Completing the square for Li₂H₃⁸⁺ as a piece of the body-centred cubic lattice

Nuclei 1–5, of charges 3, 1, 1, 1, 3, are fixed at (0,0,0), (1,1,1), (2,0,2), (3,1,1) and (4,2,2), in units of 0.8/√3. An electron in ℝ³, at distances r₁, …, r₅ from them, has H = −½Δ − 3/r₁ − 1/r₂ − 1/r₃ − 1/r₄ − 3/r₅ in atomic units. We bound its ground energy E from below by an inequality that holds point by point.

Bounds are rounded outwards (lower ones down, upper ones up), and the proved floor on W also leaves a small margin. Gaps, and the percentages of them closed, come from the printed numbers.

For any real vector field F, ‖∇ψ + Fψ‖² ≥ 0 shows that E is at least the infimum of W = V + ½div F − ½|F|², V being H's potential. With unit vectors uᵢ pointing away from the nuclei, div uᵢ = 2/rᵢ. So F = 3u₁ + u₂ + u₃ + u₄ + 3u₅ cancels V exactly, but reaches |F| = 9 far away and proves only E ≥ −40.5.

The point group C₂ makes the sites within {1,5} and {2,4} equivalent. The distances are
site | to 1 | to 2 | to 3 | to 4 | to 5
1 | 0 | 0.8 | 1.31 | 1.53 | 2.26
2 | 0.8 | 0 | 0.8 | 0.924 | 1.53
3 | 1.31 | 0.8 | 0 | 0.8 | 1.31

Keep those cusps but let F = Σ fᵢuᵢ weaken with tᵢ = rᵢ/(rᵢ + 1). Then V + ½div F = Σ [(fᵢ − Zᵢ)/rᵢ + ½uᵢ·∇fᵢ], Zᵢ being the charges. Tuning the coefficients, and then searching among round ones nearby, gives
f₁ = 3 − 1.5t₁ − 1.5t₁² + 3.5t₁t₂ + 1.5t₁t₃ + 0.5t₁t₄ + t₁t₅,
f₂ = 1 − 3.5t₂ − 7.5t₂² + 1.5t₂t₁ + t₂t₃ + 2t₂t₄ + 0.5t₂t₅,
f₃ = 1 − 2t₃ − 2.5t₃² + t₃(t₁+t₅) + t₃(t₂+t₄),
and the others by symmetry. Far away every t is 1, so Σ fᵢ = 2×6.5 + 2×(−5) + 0.5 = 3.5 and W = −6.125. At some nearer points, in floating point, with W from the two rounded columns before it:
point | all tᵢ | all fᵢ | V + ½div F | ½F² | W
centroid | 0.53 0.32 0.34 0.32 0.53 | 3.02 −0.26 0.61 −0.26 3.02 | −9.258 | 0.001 | −9.259
midway 1–2 | 0.29 0.29 0.50 0.55 0.65 | 3.21 0.06 0.26 −1.94 3.40 | −7.228 | 0.994 | −8.222
midway 2–3 | 0.50 0.29 0.29 0.43 0.58 | 2.99 0.01 0.74 −1.07 3.13 | −8.769 | 0.321 | −9.090
midway 2–4 | 0.53 0.32 0.40 0.32 0.53 | 3.05 −0.19 0.49 −0.19 3.05 | −9.068 | 0.119 | −9.187
midway 1–3 | 0.40 0.32 0.40 0.51 0.63 | 3.19 −0.12 0.55 −1.61 3.30 | −7.676 | 1.133 | −8.809
At a nucleus W stays finite, but can depend on the direction of approach: −8.52 ± 0.62 at 1, −8.16 ± 0.50 at 2 and −8.50 ± 0.35 at 3. The lowest value that a search finds is −9.377, at the distances 2.1, 1.4, 1.3, 0.81, 0.34 from the nuclei. Points prove nothing between them, so interval arithmetic covers space, up to symmetry, with about 200000 boxes, and proves W ≥ −9.39 in all of them and beyond. Hence E ≥ −9.39.

W is concave in the coefficients, so tuning them is a convex problem. The proved floors below come from unrounded coefficients, tuned with a penalty on their size and a margin far away to spare boxes; the last column is the optimum without those, on sample points and uncertified. If ten million boxes give no proof, the penalty is raised, and the table counts only the last try. Gaps are measured from the top of −8.98 ≤ E ≤ −8.86, which 11 Sturmian shells give in 1.4 s.
terms in fᵢ | coefficients | E ≥ | gap/(−E) | boxes | time | optimum
tᵢ | 3 | −12.5 | 41% | 10000 | 0.6 s | −12.5
up to tᵢ² | 6 | −11 | 24% | 30000 | 0.4 s | −10.9
up to tᵢ⁴ | 12 | −10.2 | 15% | 60000 | 0.8 s | −10.1
up to tᵢ², tᵢtⱼ | 16 | −9.29 | 4.9% | 800000 | 5.7 s | −9.27
up to tᵢ³, tᵢtⱼ | 19 | −9.18 | 3.6% | 2000000 | 10 s | −9.17
up to tᵢ⁴, tᵢtⱼ, tᵢ²tⱼ, tᵢtⱼ² | 42 | −9.05 | 2.1% | 9000000 | 54 s | −9.00

From the optimum −10.9, two more powers of tᵢ close 39% of the gap, and the products tᵢtⱼ instead close 80%. Leaving out one product and its symmetric partners widens the fourth row's optimal gap by under a fifth for t₁t₂ (0.8 apart), t₁t₃ (1.31 apart), t₁t₄ (1.53 apart), t₁t₅ (2.26 apart), t₂t₃ (0.8 apart) or t₂t₄ (0.924 apart).